Casimir bounds for V₆Cr as a vertex-sharing double cubane

Sites 1, 2, 3, 5, 6, 7 are V⁴⁺ (s = 1/2); site 4 is Cr³⁺ (s = 3/2). H = Σ J Sᵢ·Sⱼ over 12 bonds (model values, cm⁻¹):
J = 200 on 1–2, 1–3, 2–3, 5–6, 5–7, 6–7
J = 30 on 1–4, 2–4, 3–4, 4–5, 4–6, 4–7
Bound E₀, the lowest of its 256 energies, by splitting H into solvable pieces.

Bounds are rounded outwards (lower ones down, upper ones up). Gaps come from the printed bounds.

If H is a sum of pieces, E₀ is at least the sum of their lowest eigenvalues. S(A) sums the spins on the sites A, so S(A)² = Σ s(s+1) + 2Σ Sᵢ·Sⱼ. Two such spins of sizes a and b, coupled to c (written a ⊗ b → c), have S(A)·S(B) = [c(c+1) − a(a+1) − b(b+1)]/2. Images are under the 72 symmetries generated by (2 3), (6 7), (5 6), (1 2) and (1 5)(2 6)(3 7).

Minimizing each bond, E₀ ≥ −6×200×(1/2)×(1/2 + 1) − 6×30×(1/2)×(3/2 + 1) = −1125. That would need S₄·S(1,2,3,5,6,7) = −6×1.25 = −7.5, below its minimum −6.

A star is a site with some of its neighbours. A linear program shares the couplings among stars:
  30 S₁·S(2,3,4) ≥ −30×(1/2)×(5/2 + 1) = −52.5; likewise S₂·S(1,3,4), S₃·S(1,2,4), S₅·S(4,6,7), S₆·S(4,5,7) and S₇·S(4,5,6)
  70 S₁·S(2,3) ≥ −70×(1/2)×(1 + 1) = −70; likewise S₂·S(1,3), S₃·S(1,2), S₅·S(6,7), S₆·S(5,7) and S₇·S(5,6)
Pairs in several pieces get their full J: 2×70 + 2×30 = 200 on 1–2 (and pairs equivalent by symmetry). So E₀ ≥ −6×52.5 − 6×70 = −735. No weights do better: ⟨Sᵢ·Sⱼ⟩ = −0.5 on 1–2, 1–3, 2–3, 5–6, 5–7, 6–7; −0.75 on 1–4, 2–4, 3–4, 4–5, 4–6, 4–7 obeys all such inequalities at this energy. But it makes S(1,2,3)² = 2.25 + 2×(−3×0.5) = −0.75, below its minimum 0.75.

Adding triangles and tetrahedra:
  15 S(1,2,3,4)² ≥ 0; likewise S(4,5,6,7)²
  85 S(1,2,3)² ≥ 85×(1/2)×(3/2) = 63.75; likewise S(5,6,7)²
Pairs in several pieces get their full J: 170 + 30 = 200 on 1–2 (and pairs equivalent by symmetry). Subtract the squares' s(s+1) terms, 600×0.75 + 30×3.75 = 562.5. So E₀ ≥ 2×63.75 − 562.5 = −435. Bicliques such as S(1,2)·S(3,4) gain nothing.

S(A)², S(B)² and S(A)·S(B) commute, so mixed pieces are solvable too, bonded or not:
  30 S₄·S(1,2,3) + 100 S(1,2,3)² is least at 3/2 ⊗ 1/2 → 1: 30×(−1.25) + 100×0.75 = 37.5 [2 images]
Subtract the squares' s(s+1) terms, 600×0.75 = 450. So E₀ ≥ 2×37.5 − 450 = −375.

Any state's mean energy bounds E₀ from above. A collinear state with 2, 4, 5 down frustrates 1–3, 2–4, 4–5, 6–7 and gives −4×50 − 4×22.5 + 2×22.5 + 2×50 = −145. In a coupled state Sᵢ acts as gᵢS(A) (projection theorem), with g = 1 at first. Joining A to B adds the energy K times the product S(A)·S(B), where K = Σ J gᵢgⱼ over the bonds between them:
  Align S(2,6) to 1: g = 1/2.
  S₅ with S₇, 1/2 ⊗ 1/2 → 0: product (0 − 0.75 − 0.75)/2 = −0.75, K = 200, energy −150.
  S(2,6) with S₄, 1 ⊗ 3/2 → 1/2: product (0.75 − 2 − 3.75)/2 = −2.5, K = 2×30×(1/2) = 30, energy −75.
  S₁ with S₃, 1/2 ⊗ 1/2 → 0: product (0 − 0.75 − 0.75)/2 = −0.75, K = 200, energy −150.
So E₀ ≤ −2×150 − 75 = −375, with S = 1/2 carried by S(2,4,6).

method | certified E₀ | relative gap to −375.00
12 bonds | ≥ −1125.00 | 200%
+ 81 stars | ≥ −735.00 | 96.0%
+ 10 triangles and tetrahedra | ≥ −435.00 | 16%
+ 6 bicliques | ≥ −435.00 | 16%
2 pieces as above | ≥ −375.00 | 0
SDP, ⟨O†O⟩ ≥ 0 for O linear in the spins (3 moments, <0.1 s) | ≥ −466.88 | 25%
SDP, O quadratic (11 moments, <0.1 s) | ≥ −375.001 | <0.001%
collinear | ≤ −145.00 | 61%
coupled | ≤ −375.00 | 0

The bounds meet: E₀ = −375 cm⁻¹ exactly, and the coupled state minimizes every piece of the last split at once.